Local energies of the spin-(½, 3/2) Ising–Heisenberg two-leg ladder with single-ion anisotropy

Each cell n ∈ ℤ has spins aₙ and bₙ of lengths ½ and 3/2 (ħ = 1), and

H = Σₙ [aₙ·aₙ₊₁ + bₙ·bₙ₊₁ + 0.5 aᶻₙbᶻₙ − (bᶻₙ)²].

Bound the ground-state energy per cell, e, by Barta's inequality with Jastrow functions.

Bounds are rounded outwards (lower ones down, upper ones and ⟨H⟩ up), but values after ≈ are rounded to the nearest. Gaps come from the printed bounds.

Turning a₁, b₁, a₃, b₃, … by π about z leaves no positive off-diagonal element. The ground state is then nonnegative, so for any ψ > 0, e is an average of the local energy Hψ/ψ per cell over configurations, and at least its minimum. For spins of length s and z component m, put ψ = φ Π √binomial(2s, s + m). A step from m to m ± 1 then contributes s ∓ m in place of a square root. A pattern lists the sites in the order a₁, b₁, a₂, … and repeats. Single and double arrows are m = ±½ and ±3/2.

For φ = 1 the local energy is 0.625 on ↑⇑, −1.625 on ↑↑, −1.875 on ↑↓, −0.125 on ↑⇓, −8.75 on ↑⇑↑⇓, −9.375 on ↑⇑↓⇓ and −10.125 on ↑⇓↓⇑, and a search of all patterns finds nothing lower than −10.125.

For φ = Πₙ u^((bᶻₙ)²), lowering aᶻₙ and raising aᶻₙ₊₁ multiplies φ by 1; lowering bᶻₙ and raising bᶻₙ₊₁, by u^(−2bᶻₙ + 2bᶻₙ₊₁ + 2) (with the values before the move).

pattern | local energy | at u = 3/2
↑⇑ | 0.625 | 0.6250
↑↑ | 0.375 − 2u² | −4.1250
↑↓ | 0.125 − 2u² | −4.3750
↑⇓ | −0.125 | −0.1250
↑⇑↓⇓ | −4.875 − 4.5u⁻⁴ | −5.7639
↑↓↓↑ | −3.375 − 0.5u⁴ | −5.9063
↑⇓↓⇑ | −5.625 − 4.5u⁻⁴ | −6.5139

Each piece of the local energy depends on at most three consecutive spins, so a configuration is a path through overlapping words, and the lowest is a cycle. The table shows a few, including the lowest from a search of them all, the pattern ↑⇓↓⇑, so e ≥ −469/72 ≈ −6.5139.

For φ = Πₙ u^(2 aᶻₙbᶻₙ) v^(2 aᶻₙaᶻₙ₊₁) w^((bᶻₙ)²) t^(2 bᶻₙbᶻₙ₊₁), lowering aᶻₙ and raising aᶻₙ₊₁ multiplies φ by u^(−2bᶻₙ + 2bᶻₙ₊₁) v^(−2aᶻₙ₋₁ + 2aᶻₙ₊₂); lowering bᶻₙ and raising bᶻₙ₊₁, by u^(−2aᶻₙ + 2aᶻₙ₊₁) w^(−2bᶻₙ + 2bᶻₙ₊₁ + 2) t^(−2bᶻₙ₋₁ + 2bᶻₙ − 2bᶻₙ₊₁ + 2bᶻₙ₊₂ − 2).

pattern | local energy | at u = 8/9, v = 7/10, w = 9/8, t = 5/6
↑⇑ | 0.625 | 0.6250
↑↑ | 0.375 − 2w²t⁻² | −3.2700
↑↓ | 0.125 − 2w²t⁻² | −3.5200
↑⇓ | −0.125 | −0.1250
↑↓↓↑ | −0.875 − 0.5(u⁻²w⁴t⁻⁶ + u²v²) − 2u²t² | −5.1927
↑⇓↓⇑ | −5.125 − 4.5u²w⁻⁴t¹⁰ − 0.5u⁶v² | −5.60435
↑⇑↑⇑↓⇓↓⇓ | −1.875 − 0.25u⁻⁶v⁻² − 2.25u⁻²w⁻⁴t⁻² | −5.4693
↑⇑↓⇑↓⇓↑⇓ | −2.25 − 0.25v⁻² − 2.25w⁻⁴t⁻² | −4.7829
↑⇑↓⇓↓⇑↑⇓ | −4.5 − 0.125(u⁻⁶v⁻² + u⁶v⁻²) − 1.125(u⁻²w⁻⁴t¹⁰ + u²w⁻⁴t¹⁰) − 2.25w⁻⁴t¹⁰ | −5.6030

With words of seven spins, the search finds no cycle below the pattern ↑⇓↓⇑, so e ≥ −5.6044.

A matrix-product state of bond dimension 32 gives e ≤ −5.467. Each row below optimizes one factor for every product of z components of its type and of even degree. Distances count places in the order above. The factors printed above were simplified, so a row of the same type can do better. A gap is the distance to −5.467 as a fraction of that bound's depth below the infinite-temperature energy of −1.25.

products | factors | e ≥ | gap | some lowest patterns | ⟨H⟩ in ψ | time
one site | 1 | −6.37501 | 22% | ↑↓↓↑, ↑⇓↓⇑ | −3.155 | 0.01 s
pairs, distance ≤ 1 | 3 | −6.155 | 16% | ↑⇑↓⇓, ↑↓↓↑, ↑⇓↓⇑ | −3.22999 | 0.01 s
pairs, distance ≤ 2 | 5 | −5.517 | 1.2% | ↑↓↓↑, ↑⇓↓⇑, ↑⇑↑⇑↓⇓↓⇓ | −4.711 | 0.04 s
pairs, distance ≤ 3 | 7 | −5.515 | 1.1% | ↑↓↓↑, ↑⇓↓⇑, ↑⇑↓⇓↓⇑↑⇓ | −4.718 | 0.2 s
degree ≤ 4, distance ≤ 2 | 13 | −5.506 | 0.92% | ↑⇑↓⇓, ↑↑↓↓, ↑↓↓↑ | −4.693 | 0.2 s
degree ≤ 4, distance ≤ 3 | 25 | −5.497 | 0.71% | ↑⇑↓⇓, ↑↓↓↑, ↑⇓↓⇑ | −4.788 | 3 s

So local energies and that state give −5.497 ≤ e ≤ −5.467. The lower bound comes from the optimized factors of the row “degree ≤ 4, distance ≤ 3”, by a separate certificate that is not printed. For comparison, locally translation-invariant density matrices on six spins give e ≥ −5.487 (0.5 s), a gap of 0.020, which is 1.5 times narrower than the 0.030 of local energies. Altogether, with those density matrices, −5.487 ≤ e ≤ −5.467.